Building a superpotential for a potential that changes its power, one function at a time

In the continuum in three dimensions, H = −∇² + V(r) (ħ = 1, mass ½), with V(r) = 30r²/√(1 + r²). Bound the lowest level E with ℓ = 0 and with ℓ = 1 by factorizing H. Errors are relative to the kinetic energy.

Bounds are rounded outwards (lower ones down, upper ones up). Errors come from the printed numbers, unless stated otherwise; those marked "under" are worst cases, rounded up.

For ℓ = 0 and any φ(r), let A = d/dr − 1/r + φ. On reduced radial functions H = A†A + L, where L = V + φ′ + 2φ/r − φ², so E ≥ inf L (Barta), as A†A ≥ 0. If the solution of Au = 0 has a finite norm and energy, it gives the upper bound ⟨L⟩. Maximizing inf L is a convex problem. Of 32 candidate terms, each step adds the one that does best and can be rounded and proved in interval arithmetic, with near ties going to the shorter formula. A few of the others, picked by rank, are compared with it, using unrounded and uncertified optima. The tables give each step's bounds, L at a few radii, and the time to round and prove the lower bound. Errors are measured from the middle of the node count's interval.

1. Alone, r/(4 + r²) leaves an error of 2.8%. Using r e^(−0.25r²) instead would make it 1.3 times as large, and using r/√(4 + r²) instead would make it 2.7 times as large. With φ = 19.8r/(4 + r²), L = 30r²/√(1 + r²) + 59.4/(4 + r²) − 431.64r²/(4 + r²)² ≥ 14.7, tightest at r ≈ 0.55. Here u = r (4 + r²)^(−9.9).
2. Adding r/√(4 + r²) removes 68% of the error. That gain would be 83% as large with r e^(−r²), under 1% with e^(−r) and under 1% with a constant. With φ = 11r/(4 + r²) + 4.39r/√(4 + r²), L = 30r²/√(1 + r²) + 13.17/√(4 + r²) + 33/(4 + r²) − 19.2721r²/(4 + r²) − 100.97r²/(4 + r²)^(3/2) − 143r²/(4 + r²)² ≥ 14.828, tightest at r ≈ 0.71. Here u = r (4 + r²)^(−11/2) exp(−4.39√(4 + r²)).
3. Adding r/√(1 + r²) removes 96% of the error. That gain would be 97% as large with r/(1 + r²), 47% with a constant and 29% with 1/r. With φ = −6.4r/(4 + r²) + 9.55r/√(4 + r²) + 1.7897r/√(1 + r²), φ′ = 6.4(2 + r)(r − 2)/(4 + r²)² + 38.2/(4 + r²)^(3/2) + 1.7897/(1 + r²)^(3/2) and L ≥ 14.8873, tightest at r ≈ 0.42 and 0.88.
4. Adding r e^(−r²) removes 98% of the error. That gain would be 86% as large with r/(1 + r²). With φ = −8.91r/(4 + r²) + 11.17r/√(4 + r²) + 1.34532r/√(1 + r²) + 0.260395r e^(−r²), φ′ = 8.91(2 + r)(r − 2)/(4 + r²)² + 44.68/(4 + r²)^(3/2) + 1.34532/(1 + r²)^(3/2) + 0.260395(1 − 2r²)e^(−r²) and L ≥ 14.889451, tightest at r ≈ 0.33 and 0.72.

A validated node count gives 14.88950245 < E < 14.88950246, with a kinetic energy near 6.80.
step | lower | error | upper | error | L(0.09) | L(0.29) | L(0.51) | L(0.77) | L(1) | time
1 | 14.7 | 2.8% | 14.907 | 0.26% | 14.84 | 14.79 | 14.71 | 14.89 | 15.83 | 30 ms
2 | 14.828 | 0.90% | 14.8912 | 0.025% | 14.841 | 14.873 | 14.865 | 14.834 | 15.098 | 60 ms
3 | 14.8873 | 0.032% | 14.8895087 | 0.000092% | 14.8933 | 14.8886 | 14.8879 | 14.8884 | 14.8905 | 0.1 s
4 | 14.889451 | 0.00076% | 14.889502481 | under 5×10⁻⁷% | 14.889607 | 14.889457 | 14.889488 | 14.889459 | 14.889588 | 0.2 s

Refitting without one term multiplies the final unrounded error by 140 (r/(4 + r²)), 280 (r/√(4 + r²)), 350 (r/√(1 + r²)) and 42 (r e^(−r²)). At step 4 the dual optimum (uncertified), the lowest-energy distribution that these terms can't rule out, puts probabilities 0.541, 0.423 and 0.036 at r ≈ 0.343, 0.716 and 1.17. Its ⟨r⟩ ≈ 0.531 and ⟨V⟩ ≈ 8.06 compare with the true 0.528 and 8.08.

For ℓ = 1, L = V + φ′ + 4φ/r − φ².

1. Alone, r/(4 + r²) leaves an error of 3.7%. Using r e^(−0.25r²) instead would make it 1.4 times as large, and using r/√(4 + r²) instead would make it 1.5 times as large. With φ = 19.4r/(4 + r²), L = 30r²/√(1 + r²) + 97/(4 + r²) − 415.16r²/(4 + r²)² ≥ 23.54, tightest at r ≈ 0.75. Here u = r² (4 + r²)^(−9.7).
2. Adding r/√(4 + r²) removes 69% of the error. That gain would be 77% as large with r e^(−r²). With φ = 8r/(4 + r²) + 5.53r/√(4 + r²), L = 30r²/√(1 + r²) + 27.65/√(4 + r²) + 40/(4 + r²) − 30.5809r²/(4 + r²) − 94.01r²/(4 + r²)^(3/2) − 80r²/(4 + r²)² ≥ 23.81, tightest at r ≈ 0 and 0.89. Here u = r² (4 + r²)⁻⁴ exp(−5.53√(4 + r²)).
3. Adding r/√(1 + r²) removes 97% of the error. That gain would be 98% as large with r/(1 + r²). With φ = −7.7r/(4 + r²) + 9.74r/√(4 + r²) + 1.8463r/√(1 + r²), φ′ = 7.7(2 + r)(r − 2)/(4 + r²)² + 38.96/(4 + r²)^(3/2) + 1.8463/(1 + r²)^(3/2) and L ≥ 23.9258, tightest at r ≈ 0.55 and 1.1.

A validated node count gives 23.9297632 < E < 23.9297633, with a kinetic energy near 10.6.
step | lower | error | upper | error | L(0.2) | L(0.48) | L(0.71) | L(0.98) | L(1) | time
1 | 23.54 | 3.7% | 23.978 | 0.46% | 24.17 | 23.82 | 23.55 | 23.93 | 24.01 | 20 ms
2 | 23.81 | 1.1% | 23.9329 | 0.030% | 23.87 | 23.95 | 23.87 | 23.84 | 23.85 | 50 ms
3 | 23.9258 | 0.037% | 23.929778 | 0.00014% | 23.9459 | 23.9266 | 23.9277 | 23.9267 | 23.9264 | 0.1 s

At step 3 the dual optimum (uncertified), the lowest-energy distribution that these terms can't rule out, puts probabilities 0.6543 and 0.3457 at r ≈ 0.5610 and 1.056. Its ⟨r⟩ ≈ 0.732 and ⟨V⟩ ≈ 13.3 compare with the true 0.729 and 13.3.

These factorizations alone put the excitation energy between 9.0362 and 9.0404.